Sturmian bounds for HeH₄⁵⁺ as a piece of the face-centred cubic lattice

Nuclei 1–5, of charges 1, 1, 1, 2, 1, are fixed at (0,0,0), (0,2,0), (1,0,1), (1,1,0) and (2,1,1), in units of 2.5/√2. An electron in ℝ³, at distances r₁, …, r₅ from them, has H = −½Δ − 1/r₁ − 1/r₂ − 1/r₃ − 2/r₄ − 1/r₅ in atomic units. We enclose its ground energy E.

Bounds are rounded outwards (lower ones down, upper ones up), and the ratios Mv/v up for E's lower bound and down for its upper one. Gaps and percentages of −E come from the printed bounds.

The point group is C₁, and no two sites are equivalent. The table gives the distances Rᵢⱼ, the potential of the other charges Zⱼ, and ⟨H⟩ (rounded up) in each nucleus's own 1s orbital. Distances, overlaps and matrices are shown rounded, but used unrounded.
site | to 1 | to 2 | to 3 | to 4 | to 5 | Σ Zⱼ/Rᵢⱼ | 1s energy
1 | 0 | 3.54 | 2.5 | 2.5 | 4.33 | 1.71 | −2.18
2 | 3.54 | 0 | 4.33 | 2.5 | 4.33 | 1.54 | −2.02
3 | 2.5 | 4.33 | 0 | 2.5 | 2.5 | 1.83 | −2.29
4 | 2.5 | 2.5 | 2.5 | 0 | 2.5 | 1.60 | −3.59
5 | 4.33 | 4.33 | 2.5 | 2.5 | 0 | 1.66 | −2.13
Site 4 gives E ≤ −3.59, and merging all 6 units of charge gives E ≥ −18.

In the inner product of −½Δ + k²/2, k/rᵢ = Σₙ Pᵢₙ/n, where Pᵢₙ projects on the n² Sturmians of shell n about site i (hydrogen orbitals, all with exponent k). So H ≥ −k²/2 exactly when K = Σ ZᵢPᵢₙ/n is at most k (Birman–Schwinger). Past shell N, replacing 1/n by 1/(N+1) raises K and gives a lower bound on E, while replacing it by 0 gives an upper bound. As Σₙ Pᵢₙ = 1, either leaves a finite matrix.

For N = 1, K ≤ 3 + ½Σ ZᵢPᵢ₁, and that sum's nonzero eigenvalues are those of Mᵢⱼ = S(Rᵢⱼ)Zⱼ, with the overlap S(R) = (1+kR)e^(−kR). For a positive v, the top one lies between the least and greatest (Mv)ᵢ/vᵢ (Collatz–Wielandt). At k = 4.1, S(2.5) = 0.00040 and the rest are under 0.0005. With v = 1 the greatest ratio is 2.002. So K ≤ 3 + 2.002/2 ≤ 4.1, and E ≥ −8.405.
For the upper bound, K ≥ Σ ZᵢPᵢ₁. At k = 2, S(2.5) = 0.040, S(3.54) = 0.0069 and S(4.33) = 0.0017. Here are M and a v:
M | 1 | 2 | 3 | 4 | 5 | v | Mv/v
1 | 1 | 0.007 | 0.040 | 0.081 | 0.002 | 1 | 2.012
2 | 0.007 | 1 | 0.002 | 0.081 | 0.002 | 0 | –
3 | 0.040 | 0.002 | 1 | 0.081 | 0.040 | 1 | 2.051
4 | 0.040 | 0.040 | 0.040 | 2 | 0.040 | 12 | 2.010
5 | 0.002 | 0.002 | 0.040 | 0.081 | 1 | 1 | 2.012
So K reaches 2.010 ≥ 2, and E ≤ −2.

More shells, with k tuned, give these bounds in interval arithmetic.
N | functions | tail 6/(N+1) | lower | upper | gap/(−E) | time
1 | 5 | 3 | −8.01 | −2.02 | 168% | 40 ms
2 | 25 | 2 | −5.56 | −2.19 | 95% | 30 ms
3 | 70 | 3/2 | −4.52 | −2.60 | 54% | 40 ms
4 | 150 | 6/5 | −4.04 | −3.03 | 28% | 60 ms
6 | 455 | 6/7 | −3.75 | −3.43 | 9.0% | 0.2 s
8 | 1020 | 2/3 | −3.68 | −3.52 | 4.5% | 1.1 s
10 | 1925 | 6/11 | −3.647 | −3.562 | 2.4% | 4.1 s
From N = 6 to 10 the gap falls like N^−2.6. At N = 10 the printed upper bound still doesn't beat site 4's single orbital, −3.59. An uncertified Ritz calculation in 260 Gaussians gives −3.613.

A cut only misprices the weight beyond it. Here, uncertified, are the N = 10 trial state's weights ⟨Pᵢₙ⟩ in percent, the Gaussians' ⟨1/rᵢ⟩ = −∂E/∂Zᵢ, and the same derivative of the N = 2 lower bound.
site | n=1 | 2 | 3 | 4 | 5 | 6 | 7 | n>7 | ⟨1/rᵢ⟩ | at N=2
1 | 0.2 | 1.9 | 9.7 | 24.9 | 26.6 | 12.0 | 6.7 | 18.0 | 0.409 | 1.11
2 | 0.1 | 1.4 | 8.4 | 23.8 | 28.2 | 13.4 | 6.6 | 18.1 | 0.400 | 1.11
3 | 0.3 | 2.2 | 10.5 | 25.1 | 25.7 | 11.5 | 6.8 | 17.9 | 0.414 | 1.11
4 | 87.9 | 11.1 | 0.8 | 0.1 | 0.1 | <0.1 | <0.1 | <0.1 | 1.97 | 3.33
5 | 0.2 | 1.7 | 9.2 | 24.3 | 27.2 | 12.7 | 6.7 | 18.0 | 0.405 | 1.11
So ⟨−½Δ⟩ ≈ −3.613 + 0.409 + 0.400 + 0.414 + 2×1.97 + 0.405 ≈ 2.0. Cutting only some sites from 6 shells to 2 drops the lower bound from −3.749 to −4.102 for {2} (9.9% of −E), −4.100 for {5} (9.9%), −4.099 for {1} (9.8%), −4.097 for {3} (9.8%) and −3.749 for {4} (the same to these digits).

Changing the charge of {1}, at N = 6:
charge | E
0.25 | [−3.42, −3.15]
0.5 | [−3.53, −3.24]
0.75 | [−3.64, −3.34]
1 | [−3.75, −3.43]
1.25 | [−3.86, −3.53]
1.5 | [−3.98, −3.63]
E is concave in it, with slope −⟨1/r₁⟩. So the chords from 1 to 0.25 and 1.5 prove 0.013 ≤ ⟨1/r₁⟩ ≤ 1.10.